Bounds on the magnetization curve of the spin-1/2 Heisenberg antiferromagnet on a partly bond-decorated maple-leaf lattice, J = (2/3, 1/3, 1, 1)

Spins 1/2 sit on the infinite maple-leaf lattice with an extra site on each bond of one kind. Its 2D cell has twelve sites (A1 to A6, B1 to B6), and A6(0,−1) is A6 shifted by (0,−1) cells. Each cell's 21 bonds form four symmetry classes:
class 1, J₁ = 2/3: A1–A2, A1–A3, A2–A3, A4–A5, A4–A6, A5–A6 (original bonds, making triangles)
class 2, J₂ = 1/3: A1–A6(0,−1), A2–A4, A3–A5(1,0) (original bonds, making dimers)
class 3, J₃ = 1: A1–B6, A2–B1, A3–B3, A4–B4, A5–B2, A6–B5 (making dimers)
class 4, J₄ = 1: A1–B2(1,0), A2–B5(0,−1), A3–B4, A4–B6(0,1), A5–B1, A6–B3(−1,0) (making dimers)
H = Σ J Sᵢ·Sⱼ − h Σ Sᶻᵢ counts each bond once, with ħ = 1. Bound the ground-state energy per site e at every h ≥ 0, and the field h* at which all spins become polarized.

Decimal bounds and ranges are rounded outwards (lower ends down, upper ends up), the cone's coefficient of sin²θ up and its highest h down. Gaps come from the rounded bounds.

Let c₁, c₂, c₃, c₄ be the mean of ⟨S·S⟩ over each class, and m that of ⟨Sᶻ⟩, which by site letter is m = (1/2)m(A) + (1/2)m(B). Then e = (1/3)c₁ + (1/12)c₂ + (1/2)c₃ + (1/2)c₄ − hm. A piece with total spin T has Tᶻ ≤ T, so any rising line under its levels, plotted against T, is an operator inequality in Tᶻ. Averaged over the piece's symmetry copies, it holds for these means in any state. S₁, S₂, … are a piece's spins as listed, and a sum of spins shares its letter with its quantum number.

The bond A1–A2 has levels −3/4, 1/4 at T = 0, 1, so c₁ ≥ max[−3/4, 2m(A) − 3/4].
The bond A1–A6(0,−1) likewise gives c₂ ≥ max[−3/4, 2m(A) − 3/4].
The bond A1–B6 likewise gives c₃ ≥ max[−3/4, m(A) + m(B) − 3/4].
The bond A1–B2(1,0) likewise gives c₄ ≥ max[−3/4, m(A) + m(B) − 3/4].
(a) On the triangle {A1, A2, A3}, T = S₁+S₂+S₃ gives S₁·S₂ + S₁·S₃ + S₂·S₃ = (1/2)T(T+1) − 9/8. Its lowest level for each T is −3/4, 3/4 at T = 1/2, 3/2, and Tᶻ averages to 3m(A). So
  3c₁ ≥ max[−3/4, (9/2)m(A) − 3/2].
(b) On the two-arm star {A1, B6, B2(1,0)}, K = S₂+S₃ and T = S₁+K give S₁·K = (1/2)T(T+1) − (1/2)K(K+1) − 3/8. Its lowest level for each T is −1, 1/2 at T = 1/2, 3/2, and Tᶻ averages to m(A) + 2m(B). So
  c₃ + c₄ ≥ max[−1, (3/2)m(A) + 3m(B) − 7/4].
(c) On the three-arm star {A1, B6, A6(0,−1), B2(1,0)}, K = S₂+S₃+S₄ and T = S₁+K give S₁·K = (1/2)T(T+1) − (1/2)K(K+1) − 3/8. Its lowest level for each T is −3/4, −5/4, 3/4 at T = 0, 1, 2, and Tᶻ averages to 2m(A) + 2m(B). So
  c₂ + c₃ + c₄ ≥ max[−5/4, 4m(A) + 4m(B) − 13/4].
(d) On the 5-site piece {A1, B6, B2(1,0), A2, A3}, K = S₄+S₅, L = S₂+S₃+K and T = S₁+L give 2S₁·L + S₄·S₅ = T(T+1) − L(L+1) + (1/2)K(K+1) − 3/2. Its lowest level for each T is −11/4, −11/4, 9/4 at T = 1/2, 3/2, 5/2, and Tᶻ averages to 3m(A) + 2m(B). So
  5c₁ + 2c₃ + 2c₄ ≥ max[−11/4, 15m(A) + 10m(B) − 41/4].

Minimizing e under these, with c₁ ≤ 1/4, c₂ ≤ 1/4, c₃ ≤ 1/4, c₄ ≤ 1/4, |m(A)| ≤ 1/2 and |m(B)| ≤ 1/2, gives a broken line:
h | optimal c₁, c₂, c₃, c₄ | optimal m(A), m(B) | e ≥
0 to 17/15 | −3/20, −1/4, −1/2, −1/2 | 7/30, 1/60 | −137/240 − (1/8)h
17/15 to 5/3 | −1/4, −1/2, −3/8, −3/8 | 1/8, 1/4 | −1/2 − (3/16)h
5/3 to 20/9 | −1/4, −11/20, −7/20, −7/20 | 1/10, 3/10 | −23/48 − (1/5)h
20/9 to 26/9 | −1/4, −5/12, −1/4, −1/4 | 1/6, 1/3 | −53/144 − (1/4)h
above 26/9 | 1/4, 1/4, 1/4, 1/4 | 1/2, 1/2 | 17/48 − (1/2)h
As e is concave in h, and its slope is at least −1/2, only the corners need proof, each by a positive combination of the inequalities:
  h = 0: e = (17/60)(c₃ + c₄) + (1/12)(c₂ + c₃ + c₄) + (1/15)(5c₁ + 2c₃ + 2c₄) ≥ −17/60 − 5/48 − 11/60 = −137/240
  h = 17/15: e = (17/60)(c₃ − m(A) − m(B)) + (17/60)(c₄ − m(A) − m(B)) + (1/12)(c₂ + c₃ + c₄) + (1/15)(5c₁ + 2c₃ + 2c₄) ≥ −17/80 − 17/80 − 5/48 − 11/60 = −57/80
  h = 5/3: e = (5/12)(c₃ − m(A) − m(B)) + (5/12)(c₄ − m(A) − m(B)) + (1/3)c₁ + (1/12)(c₂ + c₃ + c₄) ≥ −5/16 − 5/16 − 1/12 − 5/48 = −13/16
  h = 20/9: e = (1/12)(c₂ − 2m(A)) + (7/18)(c₃ − m(A) − m(B)) + (7/18)(c₄ − m(A) − m(B)) + (1/3)c₁ + (1/18)(2c₃ + 2c₄ − 3m(A) − 6m(B)) ≥ −1/16 − 7/24 − 7/24 − 1/12 − 7/36 = −133/144
  h = 26/9: e = (1/12)(c₂ − 2m(A)) + (1/18)(c₃ − m(A) − m(B)) + (1/18)(c₄ − m(A) − m(B)) + (1/6)(2c₁ − 3m(A)) + (2/9)(2c₃ + 2c₄ − 3m(A) − 6m(B)) ≥ −1/16 − 1/24 − 1/24 − 1/6 − 7/9 = −157/144

Trial states give upper bounds. In the cone state the spins have azimuth 0° at A1, 120° at A2, 240° at A3, 250° at A4, 130° at A5, 10° at A6, 305° at B1, 305° at B2, 65° at B3, 65° at B4, 180° at B5, 185° at B6, advancing by 240° and 235° per cell along the axes, and one polar angle θ. So e ≤ −0.304 sin²θ + (17/48) cos²θ − (1/2)h cos θ, which is least at cos θ ≈ 0.3798 h, up to 1.
State 1 has each class-3 bond at its lowest level with T = Tᶻ = 0: c₁ = 0, c₂ = 0, c₃ = −3/4, c₄ = 0 and m = 0, so e ≤ −3/8.
State 2 has all spins up: c₁ = 1/4, c₂ = 1/4, c₃ = 1/4, c₄ = 1/4 and m = 1/2, so e ≤ 17/48 − (1/2)h.

The pieces are added one at a time below. Gaps are relative to 0.375, the size of the trial energy at h = 0. The last column is what the inequalities allow once e is at most the trial energy, before that is rounded.
h | e ≥ from bonds | with (a) | with (b) | with (c) | with (d) | e ≤ | gap | m over its saturated value
0 | −1.063 | −0.896 | −0.646 | −0.605 | −0.571 | −0.375 (state 1) | 52% | ≤ 0.50
0.5 | −1.063 | −0.896 | −0.709 | −0.667 | −0.634 | −0.375 (state 1) | 69% | ≤ 0.60
1 | −1.063 | −0.896 | −0.771 | −0.730 | −0.696 | −0.398 (cone) | 79% | ≤ 0.74
1.5 | −1.063 | −0.896 | −0.834 | −0.792 | −0.782 | −0.517 (cone) | 71% | ≤ 0.83
2 | −1.063 | −0.896 | −0.896 | −0.880 | −0.880 | −0.683 (cone) | 53% | 0.11 to 0.92
2.5 | −1.188 | −1.035 | −0.994 | −0.994 | −0.994 | −0.897 (cone) | 26% | 0.27 to 1.00

Above h = 26/9 the lower bound equals the polarized state's energy, so h* ≤ 26/9. The cone is lower than that state up to h = 2.632. Small tilts εu, with u = −6, 8, −3, −8, 3, 6, −3, −2, 2, 3, −4, 4 on A1, A2, A3, A4, A5, A6, B1, B2, B3, B4, B5, B6 and reversed with each step along the first axis, do better. As Σ(uᵢ − uⱼ)² is 652, 400, 492 and 488 by class, they change a cell's energy by ε²/2 times hΣSᵢuᵢ² − ΣJSᵢSⱼ(uᵢ − uⱼ)² = 138h − 387, which is negative for h < 129/46. So 2.804 ≤ h* ≤ 2.889.